Band minimum with Raman-type spin–orbit coupling, in a rectangular lattice with plane group p2mm

A spin-½ particle in the infinite plane has H = p² + 0.6 p₁σy + 0.1 σz + V, where p₁ and p₂ are the components of −i∇ along ∇x and across it (on the side of ∇y), and

V = −0.5 C₁ − 0.6 C₂ + 0.3 C₃
C₁ = cos x
C₂ = cos x cos y
C₃ = cos 2y

The coordinates are the phases bᵢ·r of the cell's reciprocal basis, so ∇² = ∂x² + 0.5∂y², with energies in units of ħ²b₁²/2m. Reciprocal vectors G = (h, j) have integer entries, and |G|² = h² + 0.5j². Bound its least energy E₁ over all Bloch vectors.

Bounds are rounded outwards (lower ones down, upper ones up), and squared distances are rounded up. Percentages come from the printed numbers.

Term by term V ≥ −(0.5×1 + 0.6×1 + 0.3×1) = −1.4, and subdividing the cell proves V ≥ v = −0.951. First bound E₀, the least energy of p² + V, whose eigenfunction is positive and so fully symmetric.

function | t = p² | mean square
f₁ = 1 | 0 | 1
f₂ = cos y | 0.5 | 1/2
f₃ = cos x | 1 | 1/2
f₄ = cos x cos y | 1.5 | 1/4
f₅ = cos 2y | 2 | 1/2
f₆ = cos x cos 2y | 3 | 1/4
f₇ = cos 2x | 4 | 1/2
f₈ = cos 2x cos y | 4.5 | 1/4

C₁f₁ = f₃
C₂f₁ = f₄
C₃f₁ = f₅
Vf₁ = −0.5 f₃ − 0.6 f₄ + 0.3 f₅
C₁f₃ = (1/2) f₁ + (1/2) f₇
C₂f₃ = (1/2) f₂ + (1/2) f₈
C₃f₃ = f₆
Vf₃ = −0.25 f₁ − 0.3 f₂ + 0.3 f₆ − 0.25 f₇ − 0.3 f₈

Orthogonal to f₁ and f₃, p² + V ≥ t + v ≥ 0.5 − 0.951 = −0.451. So E = −0.528 is a lower bound if the Schur complement of p² + V − E on f₁ and f₃ is nonnegative. Each other function lowers that by at most the product of its couplings over t + v − E, which leaves [[a, b], [b, c]], with
a = 0.528 − 0.09/1.077 − 0.045/1.577 ≥ 0.4158
c = 0.764 − 0.045/0.077 − 0.0225/2.577 − 0.03125/3.577 − 0.0225/4.077 ≥ 0.1565
b = −0.25
As a > 0 and ac ≥ b², E₀ ≥ −0.528. From above, f₁ + u f₃ has energy (−0.5 u + 0.5 u²)/(1 + 0.5 u²), and u = 0.45 gives E₀ ≤ −0.112. More functions give −0.2041 ≤ E₀ ≤ −0.2040.

Without V the least energy is min [p² − √(0.36 p² + 0.01)] = −53/450, so E₁ ≥ −1.069. Multiplying the minimizing spinor plane wave by that eigenfunction gives E₁ ≤ E₀ − 53/450 ≤ −0.321. Completing squares, H = (p₁ + 0.3σy)² + p₂² − 0.09 + 0.1σz + V. A gauge field, even a matrix one, can't bring the kinetic energy below that of the spinor's modulus, so this diamagnetic inequality gives E₁ ≥ E₀ − 0.09 − 0.1 ≥ −0.395. Or give a share s of p² to the spin terms and the rest to V, and add the two parts' least energies. These rows include the best of s = 0.1, 0.2, …, 0.9:

s | spin part ≥ | lattice part ≥ | E₁ ≥
0.3 | −0.309 | −0.279 | −0.588
0.5 | −0.194 | −0.356 | −0.550
0.7 | −0.149 | −0.467 | −0.616

V's symmetries, with the spin turned to match and time reversed for each reflection, leave 1/4 of the zone, a quadrilateral with corners Γ = (0, 0), Y = (0, 1/2), X = (1/2, 0) and S = (1/2, 1/2). Keep 130 spinor waves, and use H ≥ p² − 0.6 |p| − 1.051 on the rest, with |p| ≥ |G| − max |k|, in a Schur complement at energy 0.4, to get a lower matrix. Cut the domain into cells, and let μ be the lower matrix's least eigenvalue at k, which is at most the lowest band there. For any point c, μ − |k − c|² is concave in k, so its least value at the corners bounds the whole cell. With rounded entries, eight triangles give E₁ ≥ −0.368:

corners | μ there | c | squared distance to c | least difference
Γ, Y, (1/4, 1/4) | −0.347, −0.303, −0.332 | (0.08, 0.16) | 0.020, 0.065, 0.033 | −0.368
Γ, (1/4, 0), (1/4, 1/4) | −0.347, −0.351, −0.332 | (0.13, 0.05) | 0.019, 0.016, 0.035 | −0.367
(1/4, 0), (3/8, 1/8), (1/4, 1/4) | −0.351, −0.345, −0.332 | (0.3, 0.05) | 0.004, 0.009, 0.023 | −0.355
(1/4, 0), X, (3/8, 1/8) | −0.351, −0.348, −0.345 | (0.37, 0) | 0.015, 0.017, 0.008 | −0.366
(1/4, 1/4), Y, (1/4, 1/2) | −0.332, −0.303, −0.307 | (0.16, 0.34) | 0.013, 0.039, 0.021 | −0.345
(1/4, 1/4), (1/4, 1/2), S | −0.332, −0.307, −0.306 | (0.34, 0.34) | 0.013, 0.021, 0.039 | −0.345
(1/4, 1/4), X, (1/2, 1/4) | −0.332, −0.348, −0.330 | (0.4, 0.1) | 0.034, 0.015, 0.022 | −0.366
(1/4, 1/4), (1/2, 1/4), S | −0.332, −0.330, −0.306 | (0.37, 0.28) | 0.015, 0.018, 0.042 | −0.348

Ritz's value at about (0.277, 0), found by the bisection below, gives E₁ ≤ −0.350910. The slack is the distance to the best upper bound, as a share of E₀ − E₁ ≈ 0.147. Now bisect the worst cell repeatedly, each half keeping its parent's bound if that is better. Here the corner values and distances aren't rounded.

method | E₁ ≥ | slack | time
diamagnetic | −0.395 | 30% | –
sharing, s = 0.5 | −0.550 | 135% | –
two triangles | −0.424 | 50% | 31 ms
eight triangles | −0.366 | 10% | 0.2 s
30 triangles | −0.35142 | 0.35% | 0.7 s
120 triangles | −0.350912 | 0.0014% | 3.0 s

So −0.350912 ≤ E₁ ≤ −0.350910. At Γ the band is at least −0.3461, so the minimum isn't there. The spin terms gain between 1.24 and 1.25 times what they do without V. At other couplings:

spin–orbit terms times | E₀ − E₁ | without V | a near-best k
0.5 | [0.109, 0.110] | 0.100 | (0, 0)
1 | [0.146, 0.147] | 0.118 | (0.28, 0)
1.5 | [0.259, 0.260] | 0.215 | (0.50, 0)